Bounds on ground-state correlations in the attractive Hubbard model on the chain at n = 5/6

Spin-½ electrons move on an infinite one-dimensional lattice. The bonds are j–(j+1). Each site has two bonds.

  H = −Σ_bonds t T_ij + Σ_sites U d_i,

with T_ij = Σ_σ (c†_iσ c_jσ + h.c.), n_i = n_i↑ + n_i↓ and d_i = n_i↑ n_i↓. Here t = 1 and U = −1. There are n = 5/6 electrons per site, and e is the ground-state energy per site. What can be proved about ⟨d_0⟩ and ⟨S_0·S_1⟩, with S_i the spin at i, and about other local means, in any ground state averaged over the translations and point symmetries of H?

Bounds and proved ranges are rounded outwards (lower ends down, upper ends up), and a tiny safety margin can shift even round values. Percentages and ratios come from the printed numbers.

Averaging also over spin rotations changes none of the means bounded here. The state's expectation values (moments) have the given density, and obey four more kinds of constraint. Minimizing and maximizing a mean over all symmetric moments that do so is a semidefinite program, whose dual certifies the range.

Positivity: ⟨O†O⟩ ≥ 0 for every O on one bond, and for all linear combinations of the following. Operators are taken from windows: those of radius 0 to 7, counted in bonds, around the site 0 hold 1, 3, 5, 7, 9, 11, 13 and 15 sites. The largest supplies c_i; b_i. That of radius 4 supplies S_i; {n_i, n_i²}; c_i c_i; c†_i c_j; c_i c_j; ñ_i c_j; S_i c_j; c†_i c_j c_j; S_i S_j; S_i c_l; ñ_i c_l. Here a pair i, j is a bond; l is two bonds from i; ñ_i = n_i − 1; b_iσ = (2n_i,−σ − 1)c_iσ. Adjoints and all spin components are included. Positivity is also imposed for all O on the sites 0 1 2. These involve 759 moments and give e ≥ −1.4306.

Energy: a ground state lies below every trial state. Uncorrelated sites, filled at random so as to minimize just the on-site terms, have energy −5/12. A Hartree–Fock state with no appreciable local spins and about equal densities on all sites gives e ≤ −1.4034. Matrix-product states of bond dimension 16, 40 and 100 give e ≤ −1.4127, −1.4184 and −1.4194. So the moments' energy is held below −1.4194.

Stationarity: ⟨[H, O]⟩ = 0 for every number-conserving O. A search among O of low degree gave 16 independent equations with no new moments, raising the bound to −1.4303. An example follows. We write P_ij = c†_i↑ c†_i↓ c_j↓ c_j↑ + h.c., X_ij = Σ_σ (c†_iσ c_jσ + h.c.) n_i,−σ, Y_ij = Σ_σ (c†_iσ c_jσ + h.c.)(n_i,−σ − n_j,−σ)², S_ij = ½ c†_i σ c_j + h.c. (σ being the Pauli matrices) and R_kij = c†_k↑ c†_k↓ (c_i↓ c_j↑ + c_j↓ c_i↑) + h.c.
O = Σ_σ n_i,−σ c†_iσ c_jσ − h.c., with i = 2, j = 1, gives after merging equivalent terms
  4⟨d_1⟩ − ⟨n_1 n_2⟩ + 4⟨S_1·S_2⟩ + 2⟨P_12⟩ − 0.5⟨Y_12⟩ + ⟨X_02⟩ − 0.5⟨n_2 T_13⟩ + 2⟨S_2·S_13⟩ + ⟨R_213⟩ = 0.
From the best trial state's unrounded means these terms are about 0.827, −0.469, −0.477, 0.468, −0.421, 0.126, 0.067, −0.509 and 0.388, which cancel to three decimals. Without stationarity, the moments found at the lowest and highest ⟨d_0⟩ make it −0.32 and 0.33.

Stability: the state is a ground state of H − μN for some chemical potential μ, so ⟨O†[H − μN, O]⟩ ≥ 0. This is imposed for linear combinations of one-site operators from the window of radius 4. Since μ is unknown, they have to conserve N. For Hermitian O it is the sum rule ⟨[O, [H, O]]⟩ ≥ 0:
  O = d_0 gives 2⟨X_01⟩ ≥ 0;
  O = n_0 gives 2⟨T_01⟩ ≥ 0.

The table has the proved ranges as constraints are added, and then as some are weakened again.
constraints | ⟨d_0⟩ | ⟨S_0·S_1⟩ | seconds
single bonds and energy | 0.0602 to 0.3703 | −0.4995 to −0.0453 | <0.1
positivity and energy | 0.1823 to 0.2423 | −0.1458 to −0.0959 | 5
+ stationarity | 0.1947 to 0.2232 | −0.1331 to −0.1098 | 5
+ stability | 0.1947 to 0.2232 | −0.1331 to −0.1098 | 5
all four, with the mean-field ceiling −1.4034 | 0.1868 to 0.2291 | −0.1402 to −0.1034 | 6
no energy ceiling | 0.0000 to 0.4167 | −0.2912 to 0.2084 | 4
no energy ceiling and no stability | 0.0000 to 0.4167 | −0.2964 to 0.2084 | 4
For ⟨d_0⟩, stationarity narrows the range by 53%. With no ceiling it is 15 times as wide. For ⟨S_0·S_1⟩, stationarity narrows the range by 53%. With no ceiling it is 21 times as wide.

With all constraints, the proved ranges are these, beside uncertified values.
mean | bonds apart | proved range | best trial state | mean field
⟨d_0⟩ | 0 | 0.1947 to 0.2232 | 0.2068 | 0.1736
⟨T_01⟩ | 1 | 1.196 to 1.227 | 1.213 | 1.230
⟨T_02⟩ | 2 | 0.281 to 0.341 | 0.311 | 0.318
⟨T_03⟩ | 3 | −0.341 to −0.252 | −0.291 | −0.300
⟨T_04⟩ | 4 | −0.325 to −0.201 | −0.266 | −0.276
⟨S_0·S_1⟩ | 1 | −0.1331 to −0.1098 | −0.1192 | −0.1418
⟨S_0·S_2⟩ | 2 | −0.036 to 0.003 | −0.012 | −0.010
⟨S_0·S_3⟩ | 3 | −0.046 to 0.022 | −0.007 | −0.008
⟨S_0·S_4⟩ | 4 | −0.077 to 0.067 | −0.006 | −0.007
⟨n_0 n_1⟩ | 1 | 0.408 to 0.521 | 0.469 | 0.505
⟨n_0 n_2⟩ | 2 | 0.629 to 0.755 | 0.689 | 0.682
⟨n_0 n_3⟩ | 3 | 0.570 to 0.773 | 0.682 | 0.683
⟨n_0 n_4⟩ | 4 | 0.504 to 0.877 | 0.682 | 0.685
⟨P_01⟩ | 1 | 0.197 to 0.284 | 0.234 | 0.189
⟨P_02⟩ | 2 | −0.042 to 0.105 | 0.031 | 0.013
⟨P_03⟩ | 3 | −0.121 to 0.157 | 0.024 | 0.011

The sign of the spin correlation is antiferromagnetic for ⟨S_0·S_1⟩, and left open for ⟨S_0·S_2⟩, ⟨S_0·S_3⟩ and ⟨S_0·S_4⟩. The ranges exclude the mean-field value of ⟨d_0⟩, ⟨T_01⟩, ⟨S_0·S_1⟩ and ⟨P_01⟩. The energy itself is known to 1.1% of the 1.0027 gained over the uncorrelated sites: −1.4303 ≤ e ≤ −1.4194.